A separable force with a repulsive part

(a) An s wave u(r), with u(0) = 0, has the energy ∫u′² − g(∫Au)² + h(∫Bu)², where A = e^(−r/2), B = e^(−2r), g = 4 and h = 200. Enclose its lowest energy E₀.
(b) As in (a), with g = 12.
(c) As in (a), with g = 20.

Bounds are rounded outwards (lower ones down, upper ones up), and the test's values are rounded towards 1. Gaps and percentages come from the rounded numbers as printed.

(a) Dropping both positive terms, E₀ ≥ −g∫A² = −4(1) = −4. To keep the kinetic energy, let [·, ·] be the form of the inverse of κ² − d²/dr², so that [e^(−ar), e^(−br)] = 1/((a + b)(a + κ)(b + κ)). By Cauchy–Schwarz, E₀ ≥ −κ² exactly when g([A, A] − [A, B]²/(1/h + [B, B])) ≤ 1.

Without the repulsion, κ = 5/3 passes, as g[A, A] = 4(36/169) = 144/169 ≤ 1. So E₀ ≥ −25/9.

At κ = 7/8, [A, A] = 64/121, [A, B] = 128/1265 and [B, B] = 16/529. The test gives 4(64/121 − (128/1265)²/(3729/105800)) ≤ 0.954, so E₀ ≥ −49/64.

At κ = 4/5, [A, A] = 100/169, [A, B] = 10/91 and [B, B] = 25/784. The test gives 4(100/169 − (10/91)²/(723/19600)) ≥ 1.057, so E₀ < −16/25.

So −0.766 ≤ E₀ ≤ −0.640, a gap of 18% of the binding energy. Numerically (uncertified) E₀ ≈ −0.7056. On the same scale the lower bounds −4.000, −2.778 and −0.766 miss it by 467%, 294% and 8.6%, and the upper by 9.3%.

(b) Dropping both positive terms, E₀ ≥ −g∫A² = −12(1) = −12.

Without the repulsion, κ = 3 passes, as g[A, A] = 12(4/49) = 48/49 ≤ 1. So E₀ ≥ −9.

At κ = 2, [A, A] = 4/25, [A, B] = 1/25 and [B, B] = 1/64. The test gives 12(4/25 − (1/25)²/(33/1600)) ≤ 0.99, so E₀ ≥ −4.

At κ = 11/6, [A, A] = 9/49, [A, B] = 36/805 and [B, B] = 9/529. The test gives 12(9/49 − (36/805)²/(2329/105800)) ≥ 1.11, so E₀ < −121/36.

So −4.00 ≤ E₀ ≤ −3.36, a gap of 16% of the binding energy. Numerically (uncertified) E₀ ≈ −3.937. On the same scale the lower bounds −12.00, −9.00 and −4.00 miss it by 205%, 129% and 1.6%, and the upper by 15%.

(c) Dropping both positive terms, E₀ ≥ −g∫A² = −20(1) = −20.

Without the repulsion, κ = 4 passes, as g[A, A] = 20(4/81) = 80/81 ≤ 1. So E₀ ≥ −16.

At κ = 3, [A, A] = 4/49, [A, B] = 4/175 and [B, B] = 1/100. The test gives 20(4/49 − (4/175)²/(3/200)) ≤ 0.937, so E₀ ≥ −9.

At κ = 8/3, [A, A] = 36/361, [A, B] = 18/665 and [B, B] = 9/784. The test gives 20(36/361 − (18/665)²/(323/19600)) ≥ 1.1, so E₀ < −64/9.

So −9.00 ≤ E₀ ≤ −7.11, a gap of 23% of the binding energy. Numerically (uncertified) E₀ ≈ −8.197. On the same scale the lower bounds −20.00, −16.00 and −9.00 miss it by 144%, 95% and 9.8%, and the upper by 13%.